A quadrilateral in the magnetic field B = 10

The vertices are (0, 0), (2, 0), (3, 2) and (1, 1). Bound the lowest eigenvalue λ₁ of the continuum (−i∇ − A)², with curl A = B and hard walls.

Bounds, including that on |A|, are rounded outwards (lower ones down, upper ones up). Percentages come from the printed bounds.

The flux is 10×2.5/2π = 3.98 quanta. Take A = B(0.2x − 0.6y + 0.1, 0.4x − 0.2y − 0.5).

corner | A/B | squared
(0, 0) | (0.1, −0.5) | 0.26
(2, 0) | (0.5, 0.3) | 0.34
(3, 2) | (−0.5, 0.3) | 0.34
(1, 1) | (−0.3, −0.3) | 0.18

So |A| ≤ 0.584B, and by the triangle inequality no √λₙ moves faster than 0.584 per unit of B. If the bound so carried for level n exceeds Ritz value n − 1, Lehmann–Goerisch restores tight lower bounds below n. Each step thus spends at least one level. At B = 0, where Lehmann–Goerisch starts the chain from Liu's bound on a higher level, 10.505 ≤ λ₁ ≤ 10.506. Each row carries one bound to the next field, checks it against the Ritz value below it, and encloses λ₁ there.

at the old B | new B | carried bound | Ritz | λ₁
λ₃₀ ≥ 188.9 | 0.1 | (√188.9 − 0.0584)² ≥ 187.2 | λ₂₉ ≤ 184.1 | 10.50 to 10.51
λ₂₇ ≥ 168.9 | 0.2 | (√168.9 − 0.0584)² ≥ 167.3 | λ₂₆ ≤ 164.6 | 10.50 to 10.51
λ₂₃ ≥ 152.1 | 0.3 | (√152.1 − 0.0584)² ≥ 150.6 | λ₂₂ ≤ 142.0 | 10.50 to 10.51
λ₂₂ ≥ 140.7 | 0.4 | (√140.7 − 0.0584)² ≥ 139.3 | λ₂₁ ≤ 137.3 | 10.51 to 10.52
λ₂₀ ≥ 132.4 | 0.5 | (√132.4 − 0.0584)² ≥ 131.0 | λ₁₉ ≤ 126.2 | 10.51 to 10.52
λ₁₉ ≥ 125.1 | 0.6 | (√125.1 − 0.0584)² ≥ 123.7 | λ₁₈ ≤ 120.2 | 10.51 to 10.52
λ₁₈ ≥ 119.1 | 0.7 | (√119.1 − 0.0584)² ≥ 117.8 | λ₁₇ ≤ 115.1 | 10.52 to 10.53
λ₁₇ ≥ 113.7 | 0.8 | (√113.7 − 0.0584)² ≥ 112.4 | λ₁₆ ≤ 109.4 | 10.52 to 10.53
λ₁₆ ≥ 108.6 | 1.4 | (√108.6 − 0.3504)² ≥ 101.4 | λ₁₅ ≤ 100.5 | 10.56 to 10.57
λ₁₅ ≥ 99.48 | 1.5 | (√99.48 − 0.0584)² ≥ 98.31 | λ₁₄ ≤ 96.46 | 10.57 to 10.58
λ₁₃ ≥ 94.50 | 2.4 | (√94.50 − 0.5256)² ≥ 84.55 | λ₁₂ ≤ 83.90 | 10.67 to 10.68
λ₁₂ ≥ 83.28 | 2.9 | (√83.28 − 0.292)² ≥ 78.03 | λ₁₁ ≤ 77.38 | 10.75 to 10.76
λ₁₁ ≥ 76.75 | 3.1 | (√76.75 − 0.1168)² ≥ 74.71 | λ₁₀ ≤ 73.57 | 10.79 to 10.80
λ₁₀ ≥ 73.41 | 3.8 | (√73.41 − 0.4088)² ≥ 66.57 | λ₉ ≤ 66.23 | 10.93 to 10.94
λ₉ ≥ 65.76 | 4.3 | (√65.76 − 0.292)² ≥ 61.10 | λ₈ ≤ 60.34 | 11.05 to 11.06
λ₈ ≥ 60.15 | 4.9 | (√60.15 − 0.3504)² ≥ 54.83 | λ₇ ≤ 54.13 | 11.21 to 11.22
λ₇ ≥ 54.05 | 5.6 | (√54.05 − 0.4088)² ≥ 48.20 | λ₆ ≤ 47.41 | 11.43 to 11.44
λ₆ ≥ 47.35 | 6.5 | (√47.35 − 0.5256)² ≥ 40.39 | λ₅ ≤ 39.60 | 11.75 to 11.76
λ₅ ≥ 39.56 | 7 | (√39.56 − 0.292)² ≥ 35.97 | λ₄ ≤ 35.38 | 11.94 to 11.95
λ₄ ≥ 35.33 | 8.3 | (√35.33 − 0.7592)² ≥ 26.88 | λ₃ ≤ 26.58 | 12.51 to 12.52
λ₃ ≥ 26.54 | 9.6 | (√26.54 − 0.7592)² ≥ 19.29 | λ₂ ≤ 19.03 | 13.16 to 13.17
λ₂ ≥ 19.01 | 10 | (√19.01 − 0.2336)² ≥ 17.02 | λ₁ ≤ 13.39 | 13.3805 to 13.3813

After 22 steps with 486 quintic functions (5.9 s), 13.3805 ≤ λ₁ ≤ 13.3813, a width of 0.028% of the magnetic shift, which is about 13.3813 − 10.505 = 2.8763. The Landau bound λ₁ ≥ B reaches 75% of λ₁, and the diamagnetic bound, which is the field-free 10.505, reaches 79%. Uncertified, the field-free state has the position covariance C ≈ [0.0939, 0.0293; 0.0293, 0.0610], so its shift B² det C/tr C ≈ 3.14 in the best linear gauge is 1.09 times the true one.